Certifying the spin gap of an acyclic C₉H₁₁ radical in the Hubbard model

The molecule is C₉H₁₁, with the SMILES [CH2]C(=C)C=CC(=C)C=C. Its nine carbons, numbered in that order, have one π orbital each, and the eight bonds are 1–2–3, 4–5–6–7, 8–9, 2–4 and 6–8. The Hamiltonian is H = −t Σ hᵢⱼ + U Σ nᵢ↑nᵢ↓, where hᵢⱼ = Σσ (c†ᵢσ cⱼσ + h.c.) hops along a bond. Here t = 1 and U = 1.5, so energies are in units of t.

For nine π electrons in this finite lattice model, E(S) is the lowest energy with total spin S. Which spin lies lowest, and by how much?

Bounds are rounded outwards (lower ones down, upper ones up). Gaps and percentages come from the rounded numbers.

The Hückel levels are ±2.036, ±1.691, ±0.884, ±0.465 and 0, so nine free electrons leave an open shell, with one in the orbital at 0. That level is spanned by |1⟩ − |3⟩. Atoms 1, 3, 4, 6 and 9 form one sublattice, against four in the other, so Lieb's theorem gives S = 1/2, but not the size of the gap. The table has the first four of the five possible spins.

S | multiplets | free electrons | E(S) ≤ (numerical eigenvector)
1/2 | 8,820 | −10.15 | −7.414
3/2 | 5,760 | −9.22 | −6.775
5/2 | 1,215 | −7.45 | −5.544
7/2 | 80 | −4.07 | −2.958

The trial states suggest Δ = E(3/2) − E(1/2) ≈ 0.639, but a positive lower bound on Δ needs a lower bound on E(3/2) above −7.414. We minimize ⟨H⟩ over moments for which ⟨A†B⟩ is a positive semidefinite matrix, and verify the dual solution in interval arithmetic. The sector enters as ⟨A†Z⟩ = 0 for Z = Σnᵢ − 9 and the total Sᶻ − S and S⁺, which annihilate a multiplet's top state. Moments are averaged over particle–hole conjugation and the symmetry (1↔3). Rung 0 draws A and B from 1, cᵢσ, nᵢ, nᵢ↑nᵢ↓, cᵢ↑cᵢ↓ and the spins Sᵢ, and each later rung adds a family, all together with adjoints, spin-rotated images and i ↔ j.

rung | added | moments | seconds | E(1/2) ≥ | E(3/2) ≥ | Δ ≥ | Δ ≤
0 | – | 247 and 247 | 0.2 | −10.151 | −9.221 | −1.807 | 3.376
1 | nᵢ↓cᵢ↑ on the 9 atoms | 333 and 333 | 0.2 | −7.651 | −6.998 | 0.416 | 0.876
2 | Sᶻᵢcⱼ↑ + S⁻ᵢcⱼ↓ on the 8 bonds | 600 and 600 | 0.7 | −7.496 | −6.874 | 0.540 | 0.721
3 | Sᶻᵢcₖ↑ + S⁻ᵢcₖ↓ on the 9 pairs i, k two bonds apart | 1064 and 1064 | 2.8 | −7.447 | −6.847 | 0.567 | 0.672
4 | nᵢcⱼ↑ on the 8 bonds | 1567 and 1567 | 8.6 | −7.444 | −6.826 | 0.588 | 0.669
5 | c†c and cc on all 36 pairs (the D, Q and G conditions) | 2892 and 2892 | 35 | −7.431 | −6.797 | 0.617 | 0.656
6 | c†ⱼ↓cᵢ↑cᵢ↓ on the 8 bonds | 3428 and 3428 | 49 | −7.426 | −6.789 | 0.625 | 0.651

Rung 1 is the first to prove Δ > 0, and the last bracket is 4.1% as wide as the expected gap. For the other spins, rung 1 without the condition on S⁺ gives E(S) ≥ −5.670 for all S ≥ 5/2. So the ground state is a doublet, and these bounds put every other spin at least 0.625 higher. The differences of each rung's two lower bounds, 0.653, 0.622, 0.600, 0.618, 0.634 and 0.637 from rung 1 on, are only estimates. At rung 4, a rotation-invariant mixture with only ⟨S²⟩ ≥ 15/4 has 754 moments and gives E(3/2) ≥ −7.436, a loss of 0.610. Keeping Sᶻ = 3/2 but dropping the condition on S⁺ gives −6.826, with no loss at these digits.

Some uncertified moments at rung 6, beside the symmetry-averaged trial states', are:

moment | S = 1/2, optimum | S = 1/2, trial | S = 3/2, optimum | S = 3/2, trial
⟨Sᶻ₁⟩ | 0.281 | 0.283 | 0.338 | 0.340
⟨Sᶻ₂⟩ | −0.049 | −0.050 | −0.049 | −0.051
⟨Sᶻ₄⟩ | 0.025 | 0.022 | 0.210 | 0.214
⟨Sᶻ₅⟩ | −0.026 | −0.026 | 0.070 | 0.069
⟨Sᶻ₆⟩ | 0.009 | 0.007 | 0.065 | 0.066
⟨Sᶻ₇⟩ | −0.026 | −0.020 | 0.393 | 0.396
⟨Sᶻ₈⟩ | −0.003 | −0.002 | −0.00009 | −0.002
⟨Sᶻ₉⟩ | 0.006 | 0.004 | 0.135 | 0.128
⟨h₁₂⟩ | 1.226 | 1.232 | 1.122 | 1.125
⟨h₂₄⟩ | 0.807 | 0.795 | 1.016 | 1.015
⟨h₄₅⟩ | 1.566 | 1.579 | 1.040 | 1.034
⟨h₅₆⟩ | 0.849 | 0.837 | 1.245 | 1.257
⟨h₆₇⟩ | 1.518 | 1.533 | 0.808 | 0.803
⟨h₆₈⟩ | 0.792 | 0.786 | 0.975 | 0.967
⟨h₈₉⟩ | 1.715 | 1.720 | 1.516 | 1.537
electrons per orbital at −0.884 | 1.936 | 1.937 | 1.905 | 1.913
electrons per orbital at −0.465 | 1.882 | 1.894 | 1.032 | 1.027
electrons per orbital at 0.000 | 1.000 | 1.000 | 1.000 | 1.000
electrons per orbital at 0.465 | 0.118 | 0.106 | 0.968 | 0.973
electrons per orbital at 0.884 | 0.064 | 0.063 | 0.095 | 0.087

For other values of U the first rungs give these lower bounds on Δ.

U | E(1/2) ≤ | E(3/2) ≤ | difference | rung 1 | rung 2 | rung 3 | rung 4
1 | −8.228 | −7.511 | 0.717 | 0.591 | 0.658 | 0.677 | 0.691
2 | −6.693 | −6.118 | 0.575 | 0.260 | 0.439 | 0.473 | 0.498
4 | −4.598 | −4.202 | 0.396 | −0.145 | 0.179 | 0.245 | 0.267
8 | −2.639 | −2.412 | 0.227 | −0.300 | 0.017 | 0.116 | 0.127
16 | −1.376 | −1.258 | 0.118 | −0.209 | −0.015 | 0.064 | 0.068